# A lower bound for every wave function made of electron pairs in fixed orbitals: 4 electrons in 4 orbitals of the molecule N=C=C=C1CN1 with its C2–C3 bond stretched to 3.10 Å

The molecule C₄H₄N₂ (SMILES N=C=C=C1CN1, with its heavy atoms numbered from the left), with its C2–C3 bond stretched from 1.26 to 3.10 Å. Bond lengths in Å: C3–C4 1.30. We keep 4 electrons in 4 localized RHF/6-31G* orbitals, and freeze the other 38. Filled in the mean field: 1 = σ(C3–C4), 2 = sp(C2). Empty: 3 = sp(C3), 4 = σ*(C3–C4). Only h_pp and the Coulomb and exchange integrals are kept, as no others matter below.

H = Σ h_pq E_pq + ½ Σ (pq|rs) (E_pq E_rs − δ_qr E_ps), where E_pq = a†_p↑ a_q↑ + a†_p↓ a_q↓. It is defined by these rounded integrals, in units of 5 millihartree, with h_pq = h_qp and (pq|rs) = (qp|rs) = (rs|pq). Any others are zero.
h11 = −391, h22 = −309, h33 = −261, h44 = −121
(11|11) = 135, (11|22) = 34, (11|33) = 98, (11|44) = 131, (22|22) = 127, (22|33) = 49, (22|44) = 32, (33|33) = 136, (33|44) = 91, (44|44) = 141
(13|13) = 12, (14|14) = 26, (23|23) = 3, (34|34) = 3

Proved bounds are rounded outwards, the gaps between them come from the printed numbers, and a number after “at most” is rounded up. Means, estimates and other approximate numbers below are rounded one at a time, so a list of them can miss its exact total in the last digit, and one that shows as zero may just be small.

Let E be the lowest energy of 4 electrons among states in which each of these orbitals is either empty or doubly occupied (seniority zero). They include perfect pairing, the antisymmetrized geminal power and pair coupled cluster in these orbitals, so a lower bound on E limits the expectation value of H in any of those wave functions.

## Pairs as hard-core bosons

Let b_p = a_p↓ a_p↑ and N_p = b_p†b_p, which is 0 or 1. The b of different orbitals commute, and b_p b_p† = 1 − N_p. On these states
H = Σ_p (2 h_pp + (pp|pp)) N_p + Σ_{p<q} (4 (pp|qq) − 2 K_pq) N_p N_q + Σ_{p<q} K_pq (b_p†b_q + b_q†b_p),
with K_pq = (pq|pq). Count departures from the mean-field state Φ by x_i = 1 − N_i for its filled orbitals and x_a = N_a for its empty ones. Then the first two sums are
D = −1002 + 511 x1 + 355 x2 + 172 x3 + 499 x4 + 136 x1x2 − 368 x1x3 − 472 x1x4 − 190 x2x3 − 128 x2x4 + 358 x3x4

## A trial state

Moving a pair from i to a raises D by some Δ. If that were the only excitation, it would have the amplitude −t, with t = K/(Δ/2 + √(Δ²/4 + K²)), and would lower the energy by K t. These are the main ones.

| i → a | K | Δ | t | K t |
| --- | --- | --- | --- | --- |
| 1 → 3 | 12 | 315 | 0.038 | 0.46 |
| 1 → 4 | 26 | 538 | 0.048 | 1.25 |
| 2 → 3 | 3 | 337 | 0.009 | 0.03 |

Tuning the amplitudes numerically for the lowest energy gives
ψ = exp(−0.04 b3†b1 − 0.05 b4†b1 − 0.01 b3†b2) Φ.
Summing exactly over its 5 configurations gives ⟨x⟩ ≈ (0.004, 0.000, 0.002, 0.002). D has the mean −1000.12 and the hops −3.59, both rounded up, so E ≤ −1003.71.

## A nearly linear bound on D

The squares will need a positive multiple of each x, so first get rid of most of D's products. They are large, but they are nearly those of the square of the total charge. With y_i = −x_i and y_a = x_a, the sum Σ y is zero, so we may subtract (Σ λ_p y_p)(Σ y). That takes λ_p + λ_q from the coefficient of each y_p y_q, and λ_p from that of x_p, as x² = x. If every y_p y_q had the same coefficient, taking each λ to be half of it would remove them all. In general we tune the λ numerically for the best final bound, together with the bounds on the products that remain. That tuning allows the square of any combination of the b, or of the b†, and not only the simpler squares in the next section. Tuning the λ, with general squares and nothing rounded, reaches a lower bound of about −1003.73 (computed, not proved). With
λ = (200, −62, 168, 190),
D = −1002 + 311 x1 + 417 x2 + 4 x3 + 309 x4 − 2 x1x2 − 82 x1x4 − 84 x2x3
Drop the positive products. Bound each negative one by its own x, using x_p (1 − x_q) ≥ 0:
−2 x1x2 ≥ −2 x2, −82 x1x4 ≥ −82 x4, −84 x2x3 ≥ −84 x2
That leaves
D ≥ −1002 + 311 x1 + 331 x2 + 4 x3 + 227 x4

## Squares that vanish to first order

To first order in its amplitudes, a state like ψ is annihilated by B_i = b_i† + Σ_a t_ia b_a† and by B_a = b_a + Σ_i t_ia b_i. Subtract Σ z_p B_p†B_p from H. That removes the hop between i and a exactly if t_ia = K_ia/(z_i + z_a). The squares of the B also contain z_p x_p + r_p (1 − x_p), where r_p = Σ_q z_q t_pq², which we round up, and the r are what lowers the bound. A hop c between two filled or two empty orbitals becomes a square when |c| (x_p + x_q) is added, so that is taken from the x too. The z should be as large as all this allows. Subtracting μ Σ y trades the filled orbitals' coefficients against the empty ones'. The numerically tuned value μ = −155 leaves room for
z = (157, 175.9, 156.5, 379.6)
B1 = b1† + (12/313.5) b3† + (26/536.6) b4†
B2 = b2† + (3/332.4) b3†
B3 = b3 + (12/313.5) b1 + (3/332.4) b2
B4 = b4 + (26/536.6) b1

The squares' cross terms also change the hops between two filled or two empty orbitals, to c = K_pq − Σ_s z_s t_ps t_qs. The table below adds up their unrounded sizes for each orbital, and rounds up. The c are about
−0.05 for 1–2, 2.71 for 3–4

| orbital | coefficient of x, with μ | z | r | sizes of its leftover hops | what is left |
| --- | --- | --- | --- | --- | --- |
| 1 | 156 | 157 | 1.121 | 0.06 | 0.061 |
| 2 | 176 | 175.9 | 0.013 | 0.06 | 0.053 |
| 3 | 159 | 156.5 | 0.245 | 2.71 | 0.035 |
| 4 | 382 | 379.6 | 0.369 | 2.71 | 0.059 |

No leftover is negative. Hence E ≥ −1002 − 1.121 − 0.013 − 0.245 − 0.369 = −1003.748.

The lower bound is at most 0.04 below the upper bound. Evaluating each nonnegative part in ψ shows where that slack lies.

| part | slack |
| --- | --- |
| the squares for the filled orbitals | 0.00 |
| the squares for the empty orbitals | 0.00 |
| the squares for the leftover hops | 0.02 |
| the products that were dropped or bounded | 0.00 |
| the leftover terms in x, and rounding | 0.00 |
| rounding of the total and of the rows above | 0.02 |

We also tried paying for the hop 3–4 with the square of B3 + B4, for an estimated gain of up to 0.023. But rounding the new amplitudes left small hops that cost about 0.066, and in all the bound didn't rise, so we stay with the simpler proof.

## Result

So, rounding outwards, −1003.75 ≤ E ≤ −1003.71 is proved for this Hamiltonian. The window is 0.04 wide (about 0.20 millihartree), against the 1.71 by which the upper bound lies below the mean-field determinant. Diagonalizing in floating point gives E ≈ −1003.72, which isn't part of the proof.

# The same method for 8 electrons in 6 orbitals of Co(CO)₄⁺

Co(CO)₄⁺, tetrahedral at the metal. Bond lengths in Å: C6–O7 1.15. We keep 8 electrons in 6 localized RHF/6-31G orbitals, and freeze the other 74. Filled in the mean field: 1 = σ(C6–O7), 2 = sp(C6), 3 = π(C6–O7), 4 = d(Co). Empty: 5 = π*(C6–O7), 6 = σ*(C6–O7). Only h_pp and the Coulomb and exchange integrals are kept, as no others matter below.

H = Σ h_pq E_pq + ½ Σ (pq|rs) (E_pq E_rs − δ_qr E_ps), where E_pq = a†_p↑ a_q↑ + a†_p↓ a_q↓. It is defined by these rounded integrals, in units of 10 millihartree, with h_pq = h_qp and (pq|rs) = (qp|rs) = (rs|pq). Any others are zero.
h11 = −513, h22 = −386, h33 = −384, h44 = −327, h55 = −353, h66 = −327
(11|11) = 94, (11|22) = 42, (11|33) = 67, (11|44) = 22, (11|55) = 57, (11|66) = 77, (22|22) = 64, (22|33) = 37, (22|44) = 37, (22|55) = 50, (22|66) = 47, (33|33) = 63, (33|44) = 20, (33|55) = 52, (33|66) = 59, (44|44) = 89, (44|55) = 29, (44|66) = 24, (55|55) = 55, (55|66) = 56, (66|66) = 70
(12|12) = 1, (13|13) = 8, (15|15) = 3, (16|16) = 17, (23|23) = 2, (24|24) = 1, (25|25) = 7, (26|26) = 4, (35|35) = 15, (36|36) = 3, (45|45) = 1, (56|56) = 4

Let E be the lowest energy of 8 electrons among states in which each of these orbitals is either empty or doubly occupied (seniority zero).

## Pairs as hard-core bosons

On these states
H = Σ_p (2 h_pp + (pp|pp)) N_p + Σ_{p<q} (4 (pp|qq) − 2 K_pq) N_p N_q + Σ_{p<q} K_pq (b_p†b_q + b_q†b_p),
with K_pq = (pq|pq). Count departures from the mean-field state Φ by x_i = 1 − N_i for its filled orbitals and x_a = N_a for its empty ones. Then the first two sums are
D = −2034 + 426 x1 + 252 x2 + 229 x3 + 251 x4 + 49 x5 + 196 x6 + 166 x1x2 + 252 x1x3 + 88 x1x4 − 222 x1x5 − 274 x1x6 + 144 x2x3 + 146 x2x4 − 186 x2x5 − 180 x2x6 + 80 x3x4 − 178 x3x5 − 230 x3x6 − 114 x4x5 − 96 x4x6 + 216 x5x6

## A trial state

| i → a | K | Δ | t | K t |
| --- | --- | --- | --- | --- |
| 1 → 5 | 3 | 253 | 0.012 | 0.04 |
| 1 → 6 | 17 | 348 | 0.049 | 0.83 |
| 2 → 5 | 7 | 115 | 0.0606 | 0.42 |
| 2 → 6 | 4 | 268 | 0.015 | 0.06 |
| 3 → 5 | 15 | 100 | 0.1468 | 2.20 |
| 3 → 6 | 3 | 195 | 0.015 | 0.05 |
| 4 → 5 | 1 | 186 | 0.005 | 0.01 |

Tuning the amplitudes numerically for the lowest energy gives
ψ = exp(−0.01 b5†b1 − 0.05 b6†b1 − 0.06 b5†b2 − 0.01 b6†b2 − 0.14 b5†b3 − 0.01 b6†b3 − 0.01 b5†b4) Φ.
Summing exactly over its 14 configurations gives ⟨x⟩ ≈ (0.003, 0.004, 0.019, 0.000, 0.023, 0.003). D has the mean −2030.72 and the hops −6.75, both rounded up, so E ≤ −2037.47.

## A nearly linear bound on D

With y_i = −x_i and y_a = x_a, the sum Σ y is zero, so we may subtract (Σ λ_p y_p)(Σ y). Tuning the λ, with general squares and nothing rounded, reaches a lower bound of about −2037.57 (computed, not proved). With
λ = (123, 46, 96, −35, 82, 134),
D = −2034 + 303 x1 + 206 x2 + 133 x3 + 286 x4 − 33 x5 + 62 x6 − 3 x1x2 + 33 x1x3 − 17 x1x5 − 17 x1x6 + 2 x2x3 + 135 x2x4 − 58 x2x5 + 19 x3x4 − 67 x4x5 + 3 x4x6
Drop the positive products. Bound each negative one by its own x, using x_p (1 − x_q) ≥ 0:
−3 x1x2 ≥ −3 x1, −17 x1x5 ≥ −17 x1, −17 x1x6 ≥ −17 x1, −58 x2x5 ≥ −58 x2, −67 x4x5 ≥ −67 x4
That leaves
D ≥ −2034 + 266 x1 + 148 x2 + 133 x3 + 219 x4 − 33 x5 + 62 x6

## Squares that vanish to first order

Subtract Σ z_p B_p†B_p from H. That removes the hop between i and a exactly if t_ia = K_ia/(z_i + z_a). The numerically tuned value μ = −80 leaves room for
z = (177.7, 64.9, 44.9, 137.9, 44.8, 138.8)
B1 = b1† + (3/222.5) b5† + (17/316.5) b6†
B2 = b2† + (7/109.7) b5† + (4/203.7) b6†
B3 = b3† + (15/89.7) b5† + (3/183.7) b6†
B4 = b4† + (1/182.7) b5†
B5 = b5 + (3/222.5) b1 + (7/109.7) b2 + (15/89.7) b3 + (1/182.7) b4
B6 = b6 + (17/316.5) b1 + (4/203.7) b2 + (3/183.7) b3

The squares' cross terms also change the hops between two filled or two empty orbitals, to c = K_pq − Σ_s z_s t_ps t_qs. The table below adds up their unrounded sizes for each orbital, and rounds up. The c are about
0.82 for 1–2, 7.78 for 1–3, 0.00 for 1–4, 1.48 for 2–3, 0.98 for 2–4, −0.04 for 3–4, 3.67 for 5–6

| orbital | coefficient of x, with μ | z | r | sizes of its leftover hops | what is left |
| --- | --- | --- | --- | --- | --- |
| 1 | 186 | 177.7 | 0.409 | 8.6 | 0.109 |
| 2 | 68 | 64.9 | 0.236 | 3.28 | 0.056 |
| 3 | 53 | 44.9 | 1.29 | 9.3 | 0.09 |
| 4 | 139 | 137.9 | 0.002 | 1.03 | 0.072 |
| 5 | 47 | 44.8 | 1.557 | 3.67 | 0.087 |
| 6 | 142 | 138.8 | 0.55 | 3.67 | 0.08 |

No leftover is negative. Hence E ≥ −2034 − 0.409 − 0.236 − 1.29 − 0.002 − 1.557 − 0.55 = −2038.044.

The lower bound is at most 0.58 below the upper bound.

| part | slack |
| --- | --- |
| the squares for the filled orbitals | 0.05 |
| the squares for the empty orbitals | 0.07 |
| the squares for the leftover hops | 0.38 |
| the products that were dropped or bounded | 0.06 |
| the leftover terms in x, and rounding | 0.01 |
| rounding of the total and of the rows above | 0.01 |

## Putting the other hops to work

A hop K between two filled or two empty orbitals was paid for by the plain square of b_p + b_q or its adjoint, which doesn't vanish on ψ. Use the square of B_p + B_q instead. It pays for part of the main hops as well, and should win back up to about K Σ_s (t_ps + t_qs)².

| hop | K | estimated gain |
| --- | --- | --- |
| 1–2 | 1 | 0.01 |
| 1–3 | 8 | 0.30 |
| 2–3 | 2 | 0.11 |
| 2–4 | 1 | 0.01 |
| 5–6 | 4 | 0.18 |

Do this for 1–3, 2–3 and 5–6, and skip any hop whose estimate is under 5% of the largest. So subtract Σ Z_pq B_p†B_q, where the matrix Z has z on its diagonal and these K off it, and is positive definite. The amplitudes must now solve Σ_j Z_ij t_ja + Σ_b t_ib Z_ba = K_ia, and r_p = Σ t_pq Z_qs t_sp. With μ = −83, take
z = (182.3, 62.9, 50.4, 134.9, 51, 145.2)
B1 = b1† + 0.007 b5† + 0.0516 b6†
B2 = b2† + 0.0583 b5† + 0.018 b6†
B3 = b3† + 0.1458 b5† + 0.0101 b6†
B4 = b4† + 0.0054 b5† − 0.0001 b6†
B5 = b5 + 0.007 b1 + 0.0583 b2 + 0.1458 b3 + 0.0054 b4
B6 = b6 + 0.0516 b1 + 0.018 b2 + 0.0101 b3 − 0.0001 b4

The squares' cross terms also change the hops between two filled or two empty orbitals, to c = K_pq − Z_pq − Σ t_ps Z_su t_uq. The table below adds up their unrounded sizes for each orbital, and rounds up. The c are about
0.83 for 1–2, −0.16 for 1–3, 0.00 for 1–4, −0.47 for 2–3, 0.98 for 2–4, −0.04 for 3–4, −0.27 for 5–6

| orbital | coefficient of x, with μ | z | r | sizes of its leftover hops | what is left |
| --- | --- | --- | --- | --- | --- |
| 1 | 183 | 182.3 | 0.392 | 1 | 0.092 |
| 2 | 65 | 62.9 | 0.229 | 2.29 | 0.039 |
| 3 | 50 | 50.4 | 1.111 | 0.68 | 0.031 |
| 4 | 136 | 134.9 | 0.002 | 1.03 | 0.072 |
| 5 | 50 | 51 | 1.349 | 0.28 | 0.069 |
| 6 | 145 | 145.2 | 0.52 | 0.28 | 0.04 |

No leftover is negative. Rounding the amplitudes leaves hops between filled and empty orbitals whose sizes add up to at most 0.039. Hence E ≥ −2034 − 0.392 − 0.229 − 1.111 − 0.002 − 1.349 − 0.52 − 0.039 = −2037.642.

The lower bound is at most 0.18 below the upper bound.

| part | slack |
| --- | --- |
| the squares for the filled orbitals | 0.01 |
| the squares for the empty orbitals | 0.03 |
| the squares for the leftover hops | 0.02 |
| the products that were dropped or bounded | 0.06 |
| the leftover terms in x, and rounding | 0.04 |
| rounding of the total and of the rows above | 0.02 |

## Result

So, rounding outwards, −2037.65 ≤ E ≤ −2037.47 is proved for this Hamiltonian. The window is 0.18 wide (about 1.8 millihartree), against the 3.47 by which the upper bound lies below the mean-field determinant. Diagonalizing in floating point gives E ≈ −2037.49, which isn't part of the proof.

# The same method for 6 electrons in 7 orbitals of vinylborane with its C1–C2–B–H7 dihedral at 120°

Vinylborane (C₂H₅B, SMILES C=CB, with its heavy atoms numbered from the left), turned about its C2–B bond so that the dihedral C1–C2–B–H7 is 120° (from 0°). Bond lengths in Å: C1–C2 1.33; C2–H6 1.09. We keep 6 electrons in 7 localized RHF/cc-pVDZ orbitals, and freeze the other 16. Filled in the mean field: 1 = σ(C1–C2), 2 = σ(C2–H6), 3 = π(C1–C2). Empty: 4 = p(B), 5 = π*(C1–C2), 6 = σ*(C2–H6), 7 = σ*(C1–C2). Only h_pp and the Coulomb and exchange integrals are kept, as no others matter below.

H = Σ h_pq E_pq + ½ Σ (pq|rs) (E_pq E_rs − δ_qr E_ps), where E_pq = a†_p↑ a_q↑ + a†_p↓ a_q↓. It is defined by these rounded integrals, in millihartree, with h_pq = h_qp and (pq|rs) = (qp|rs) = (rs|pq). Any others are zero.
h11 = −3395, h22 = −2880, h33 = −2483, h44 = −1329, h55 = −2303, h66 = −2032, h77 = −2099
(11|11) = 761, (11|22) = 413, (11|33) = 509, (11|44) = 257, (11|55) = 520, (11|66) = 432, (11|77) = 683, (22|22) = 689, (22|33) = 364, (22|44) = 253, (22|55) = 401, (22|66) = 639, (22|77) = 425, (33|33) = 440, (33|44) = 245, (33|55) = 458, (33|66) = 368, (33|77) = 491, (44|44) = 482, (44|55) = 250, (44|66) = 252, (44|77) = 257, (55|55) = 506, (55|66) = 407, (55|77) = 529, (66|66) = 647, (66|77) = 444, (77|77) = 668
(12|12) = 16, (13|13) = 64, (14|14) = 7, (15|15) = 24, (16|16) = 20, (17|17) = 144, (23|23) = 16, (24|24) = 8, (25|25) = 24, (26|26) = 154, (27|27) = 20, (34|34) = 9, (35|35) = 132, (36|36) = 11, (37|37) = 27, (45|45) = 4, (46|46) = 3, (47|47) = 3, (56|56) = 19, (57|57) = 42, (67|67) = 24

Let E be the lowest energy of 6 electrons among states in which each of these orbitals is either empty or doubly occupied (seniority zero).

## Pairs as hard-core bosons

On these states
H = Σ_p (2 h_pp + (pp|pp)) N_p + Σ_{p<q} (4 (pp|qq) − 2 K_pq) N_p N_q + Σ_{p<q} K_pq (b_p†b_q + b_q†b_p),
with K_pq = (pq|pq). Count departures from the mean-field state Φ by x_i = 1 − N_i for its filled orbitals and x_a = N_a for its empty ones. Then the first two sums are
D = −10674 + 2501 x1 + 2027 x2 + 1194 x3 + 796 x4 + 1056 x5 + 1969 x6 + 2484 x7 + 1620 x1x2 + 1908 x1x3 − 1014 x1x4 − 2032 x1x5 − 1688 x1x6 − 2444 x1x7 + 1424 x2x3 − 996 x2x4 − 1556 x2x5 − 2248 x2x6 − 1660 x2x7 − 962 x3x4 − 1568 x3x5 − 1450 x3x6 − 1910 x3x7 + 992 x4x5 + 1002 x4x6 + 1022 x4x7 + 1590 x5x6 + 2032 x5x7 + 1728 x6x7

## A trial state

Of the twelve excitations with a nonzero K, we keep only the ten with the largest t.

| i → a | K | Δ | t | K t |
| --- | --- | --- | --- | --- |
| 1 → 5 | 24 | 1525 | 0.016 | 0.4 |
| 1 → 6 | 20 | 2782 | 0.007 | 0.1 |
| 1 → 7 | 144 | 2541 | 0.056 | 8.1 |
| 2 → 5 | 24 | 1527 | 0.016 | 0.4 |
| 2 → 6 | 154 | 1748 | 0.0874 | 13.5 |
| 2 → 7 | 20 | 2851 | 0.007 | 0.1 |
| 3 → 4 | 9 | 1028 | 0.009 | 0.1 |
| 3 → 5 | 132 | 682 | 0.187 | 24.7 |
| 3 → 6 | 11 | 1713 | 0.006 | 0.1 |
| 3 → 7 | 27 | 1768 | 0.015 | 0.4 |

Tuning the amplitudes numerically for the lowest energy gives
ψ = exp(−0.01 b5†b1 − 0.01 b6†b1 − 0.06 b7†b1 − 0.01 b5†b2 − 0.09 b6†b2 − 0.01 b7†b2 − 0.01 b4†b3 − 0.19 b5†b3 − 0.01 b7†b3) Φ.
Summing exactly over its 29 configurations gives ⟨x⟩ ≈ (0.004, 0.008, 0.035, 0.000, 0.035, 0.008, 0.004). D has the mean −10625.96 and the hops −94.78, both rounded up, so E ≤ −10720.7.

## A nearly linear bound on D

With y_i = −x_i and y_a = x_a, the sum Σ y is zero, so we may subtract (Σ λ_p y_p)(Σ y). Tuning the λ, with general squares and nothing rounded, reaches a lower bound of about −10721.6 (computed, not proved). With
λ = (1065, 589, 835, 25, 967, 623, 1071),
D = −10674 + 1436 x1 + 1438 x2 + 359 x3 + 771 x4 + 89 x5 + 1346 x6 + 1413 x7 − 34 x1x2 + 8 x1x3 + 76 x1x4 − 308 x1x7 − 382 x2x4 − 1036 x2x6 − 102 x3x4 + 234 x3x5 + 8 x3x6 − 4 x3x7 + 354 x4x6 − 74 x4x7 − 6 x5x7 + 34 x6x7
Keep each positive product k_ia x_i x_a whose filled and empty orbitals are joined by a hop, and drop the other positive products. Bound each negative one by its own x, using x_p (1 − x_q) ≥ 0:
−34 x1x2 ≥ −34 x1, −308 x1x7 ≥ −308 x7, −382 x2x4 ≥ −382 x4, −1036 x2x6 ≥ −1036 x6, −102 x3x4 ≥ −102 x4, −4 x3x7 ≥ −4 x7, −74 x4x7 ≥ −74 x4, −6 x5x7 ≥ −6 x7
That leaves
D ≥ −10674 + 1402 x1 + 1438 x2 + 359 x3 + 213 x4 + 89 x5 + 310 x6 + 1095 x7 + 76 x1x4 + 234 x3x5 + 8 x3x6

## Squares that vanish to first order

Subtract Σ z_p B_p†B_p from H. Subtract the square of b_i†b_a + t_ia too, with the weight k_ia, which uses up a kept product and costs k_ia t_ia². That removes the hop between i and a exactly if t_ia = K_ia/(z_i + z_a + k_ia). The numerically tuned value μ = −126 leaves room for
z = (1203, 1285, 166, 330, 165, 406, 1160)
B1 = b1† + (7/1609) b4† + (24/1368) b5† + (20/1609) b6† + (144/2363) b7†
B2 = b2† + (8/1615) b4† + (24/1450) b5† + (154/1691) b6† + (20/2445) b7†
B3 = b3† + (9/496) b4† + (132/565) b5† + (11/580) b6† + (27/1326) b7†
B4 = b4 + (7/1609) b1 + (8/1615) b2 + (9/496) b3
B5 = b5 + (24/1368) b1 + (24/1450) b2 + (132/565) b3
B6 = b6 + (20/1609) b1 + (154/1691) b2 + (11/580) b3
B7 = b7 + (144/2363) b1 + (20/2445) b2 + (27/1326) b3

The squares' cross terms also change the hops between two filled or two empty orbitals, to c = K_pq − Σ_s z_s t_ps t_qs. The table below adds up their unrounded sizes for each orbital, and rounds up. The c are about
14.9 for 1–2, 61.8 for 1–3, 14.4 for 2–3, 3.1 for 4–5, 2.3 for 4–6, 2.6 for 4–7, 16.1 for 5–6, 39.8 for 5–7, 22.1 for 6–7

| orbital | coefficient of x, with μ | z | r | sizes of its leftover hops | what is left |
| --- | --- | --- | --- | --- | --- |
| 1 | 1276 | 1203 | 4.43 | 76.7 | 0.73 |
| 2 | 1312 | 1285 | 3.5 | 29.4 | 1.1 |
| 3 | 233 | 166 | 9.75 | 76.3 | 0.45 |
| 4 | 339 | 330 | 0.11 | 8 | 1.11 |
| 5 | 215 | 165 | 9.79 | 59 | 0.79 |
| 6 | 436 | 406 | 10.91 | 40.5 | 0.41 |
| 7 | 1221 | 1160 | 4.63 | 64.4 | 1.23 |

No leftover is negative. The terms k t² add up to at most 12.78. Hence E ≥ −10674 − 4.43 − 3.5 − 9.75 − 0.11 − 9.79 − 10.91 − 4.63 − 12.78 = −10729.9.

The lower bound is at most 9.2 below the upper bound.

| part | slack |
| --- | --- |
| the squares for the filled orbitals | 0.6 |
| the squares for the empty orbitals | 0.6 |
| the squares for the leftover hops | 6.5 |
| the squares of the b_i†b_a + t | 0.9 |
| the products that were dropped or bounded | 0.4 |
| the leftover terms in x, and rounding | 0.1 |
| rounding of the total and of the rows above | 0.1 |

## Putting the other hops to work

A hop K between two filled or two empty orbitals was paid for by the plain square of b_p + b_q or its adjoint, which doesn't vanish on ψ. Use the square of B_p + B_q instead.

| hop | K | estimated gain |
| --- | --- | --- |
| 1–2 | 16 | 0.3 |
| 1–3 | 64 | 4.6 |
| 2–3 | 16 | 1.2 |
| 4–5 | 4 | 0.3 |
| 4–6 | 3 | 0.0 |
| 4–7 | 3 | 0.0 |
| 5–6 | 19 | 1.4 |
| 5–7 | 42 | 3.0 |
| 6–7 | 24 | 0.4 |

Do this for 1–2, 1–3, 2–3, 4–5, 5–6, 5–7 and 6–7, and skip any hop whose estimate is under 5% of the largest. So subtract Σ Z_pq B_p†B_q, where the matrix Z has z on its diagonal and these K off it, and is positive definite. The amplitudes must now solve Σ_j Z_ij t_ja + Σ_b t_ib Z_ba + k_ia t_ia = K_ia, and r_p = Σ t_pq Z_qs t_sp. With μ = −135, take
z = (1268, 1303, 229, 342, 227, 448, 1228)
B1 = b1† + 0.0036 b4† + 0.0061 b5† + 0.0097 b6† + 0.0572 b7†
B2 = b2† + 0.0047 b4† + 0.0124 b5† + 0.0876 b6† + 0.0064 b7†
B3 = b3† + 0.0139 b4† + 0.1895 b5† + 0.0075 b6† + 0.0104 b7†
B4 = b4 + 0.0036 b1 + 0.0047 b2 + 0.0139 b3
B5 = b5 + 0.0061 b1 + 0.0124 b2 + 0.1895 b3
B6 = b6 + 0.0097 b1 + 0.0876 b2 + 0.0075 b3
B7 = b7 + 0.0572 b1 + 0.0064 b2 + 0.0104 b3

The squares' cross terms also change the hops between two filled or two empty orbitals, to c = K_pq − Z_pq − Σ t_ps Z_su t_uq. The table below adds up their unrounded sizes for each orbital, and rounds up. The c are about
−1.0 for 1–2, −1.6 for 1–3, −1.3 for 2–3, −0.8 for 4–5, 2.4 for 4–6, 2.6 for 4–7, −2.2 for 5–6, −1.7 for 5–7, −1.6 for 6–7

| orbital | coefficient of x, with μ | z | r | sizes of its leftover hops | what is left |
| --- | --- | --- | --- | --- | --- |
| 1 | 1267 | 1268 | 4.14 | 2.6 | 0.54 |
| 2 | 1303 | 1303 | 3.61 | 2.4 | 1.21 |
| 3 | 224 | 229 | 8.63 | 2.9 | 0.73 |
| 4 | 348 | 342 | 0.1 | 5.8 | 0.3 |
| 5 | 224 | 227 | 8.7 | 4.8 | 0.9 |
| 6 | 445 | 448 | 10.19 | 6.2 | 0.99 |
| 7 | 1230 | 1228 | 4.32 | 6 | 0.32 |

No leftover is negative. Rounding the amplitudes leaves hops between filled and empty orbitals whose sizes add up to at most 0.5. The terms k t² add up to at most 8.41. Hence E ≥ −10674 − 4.14 − 3.61 − 8.63 − 0.1 − 8.7 − 10.19 − 4.32 − 0.5 − 8.41 = −10722.6.

The lower bound is at most 1.9 below the upper bound.

| part | slack |
| --- | --- |
| the squares for the filled orbitals | 0.1 |
| the squares for the empty orbitals | 0.1 |
| the squares for the leftover hops | 0.3 |
| the squares of the b_i†b_a + t | 0.3 |
| the products that were dropped or bounded | 0.4 |
| the leftover terms in x, and rounding | 0.6 |
| rounding of the total and of the rows above | 0.1 |

## Testing a natural-orbital functional

Piris's functional PNOF7 prescribes the means of x_p x_q and b_p†b_q directly, without a wave function. Pair the orbitals as 1–7, 2–6 and 3–5, and let φ_p = √(⟨x_p⟩(1 − ⟨x_p⟩)). The two orbitals of a pair are excited together, with ⟨b_i†b_a⟩ = −φ_i. Orbitals of different pairs are excited independently, and yet have ⟨b_p†b_q⟩ = −φ_p φ_q. With ⟨x⟩ = 0.005, 0.01 and 0.042 for the pairs, which is near its minimum, and 0 for any other orbital, its energy is about −10727.4. That is below the bound, so no paired state has these means, and some part of the proof must be negative for them.

| part | value for PNOF7 |
| --- | --- |
| the squares for the filled orbitals | −3.8 |
| the squares for the empty orbitals | −3.1 |
| the squares for the leftover hops | 0.7 |
| the squares of the b_i†b_a + t | 0.4 |
| the products that were dropped or bounded | 0.2 |
| the leftover terms in x, and rounding | 0.6 |
| rounding of the total and of the rows above | 0.2 |

## Result

So −10722.6 ≤ E ≤ −10720.7 is proved for this Hamiltonian. The window is 1.9 millihartree wide, against the 46.7 by which the upper bound lies below the mean-field determinant. Diagonalizing in floating point gives E ≈ −10721.0, which isn't part of the proof.